The mean repulsion in the lowest [3,1]P° level of four electrons on a many-valley donor of charge 10, from bounds on energies

In an isotropic effective-mass model, four electrons with spin and valley labels are bound to a fixed charge Z = 10. In the continuum and in effective hartree, H = Σᵢ(pᵢ²/2 − 10/rᵢ) + Σᵢ<ⱼ 1/rᵢⱼ. The sector [3,1]P° has an orbital function of Young symmetry [3,1] (three electrons can share an orbital, but not four), L = 1 and odd parity, with multiplets at E₁ ≤ E₂ ≤ …. Enclose the mean of A = Σᵢ<ⱼ 1/rᵢⱼ in the exact state at E₁.

Bounds are rounded outwards (lower ones down, upper ones up), with the last percentage rounded down. Widths and that percentage come from the printed numbers.

Let E(s) be the lowest [3,1]P° level of H + sA. Using the exact state as a trial function for it gives E(s) ≤ E₁ + s⟨A⟩. So an upper bound on E₁ and a lower bound on E(s) confine ⟨A⟩, from below if s > 0 and from above if s < 0. With 320 Gaussians exp(−Σ aᵢⱼ rᵢ·rⱼ) times one component of a vector u, with u linear in the rᵢ, projected on [3,1]P°, E₁ ≤ −138.35369. That state has ⟨A⟩ = 22.400, which isn't a bound. A separate calculation gives E₁ ≥ −138.355 and E₂ ≥ −134.834.

The free step is s = −1, where the sector begins with 1s³2p at −162.5. It gives ⟨A⟩ ≤ 24.147. For comparison, unscreened orbitals (1s³2p) have, in Slater integrals, 3F⁰(1s,1s) + 3F⁰(1s,2p) − G¹(1s,2p)/3 = (15/8 + 59/81 − 112/6561)Z ≈ 2.5863Z = 25.863.

Smaller steps need Temple's inequality, and so a lower bound ρ on the second level of H + sA. For s > 0, A ≥ 0 lets ρ stay at −134.834. For s < 0, H + sA = (1 − |s|)H + |s|(H − A), so ρ = −134.834(1 − |s|) − 162.5|s| will do. We reoptimize the Gaussians for each s, and use the form of the inequality that weights the residual by inverse kinetic energy, in ball arithmetic. The sixth column is the width of E(s)'s enclosure divided by the size of s.
s | ρ | E(s) ≤ | E(s) ≥ | ⟨A⟩ | width per step | seconds
−0.05 | −136.218 | −139.47815 | −139.47992 | ≤ 22.525 | 0.035 | 140
−0.02 | −135.388 | −138.80241 | −138.80415 | ≤ 22.523 | 0.087 | 140
−0.005 | −134.973 | −138.46574 | −138.46753 | ≤ 22.768 | 0.36 | 120
0.005 | −134.834 | −138.24174 | −138.24353 | ≥ 22.032 | 0.36 | 130
0.02 | −134.834 | −137.90640 | −137.90842 | ≥ 22.263 | 0.10 | 140
0.05 | −134.834 | −137.23814 | −137.24085 | ≥ 22.256 | 0.054 | 140

The best steps are 0.02 and −0.02, so 22.263 ≤ ⟨A⟩ ≤ 22.523, a width of 1.2% of 22.400. At s = 0 the same inequality gives E₁ ≥ −138.35548, a width of only 0.0018. The upper bounds at s = 0 and ±0.05 bend as −1.8s², so a step costs about 1.8|s| + 0.0018/|s|. That is least at |s| = 0.032, where the two sides add up to 0.23, against the actual 0.26.

With −138.355 ≤ E₁ ≤ −138.35369, the virial theorem 2E₁ = ⟨A⟩ − 10⟨Σ1/rᵢ⟩ puts ⟨Σ1/rᵢ⟩ in [29.897, 29.924], against 32.50 without repulsion. By Jensen's inequality the mean distance between two electrons is at least 6/22.523 ≥ 0.266, and the trial state's is 0.477. The unscreened 25.863 is at least 14% too high.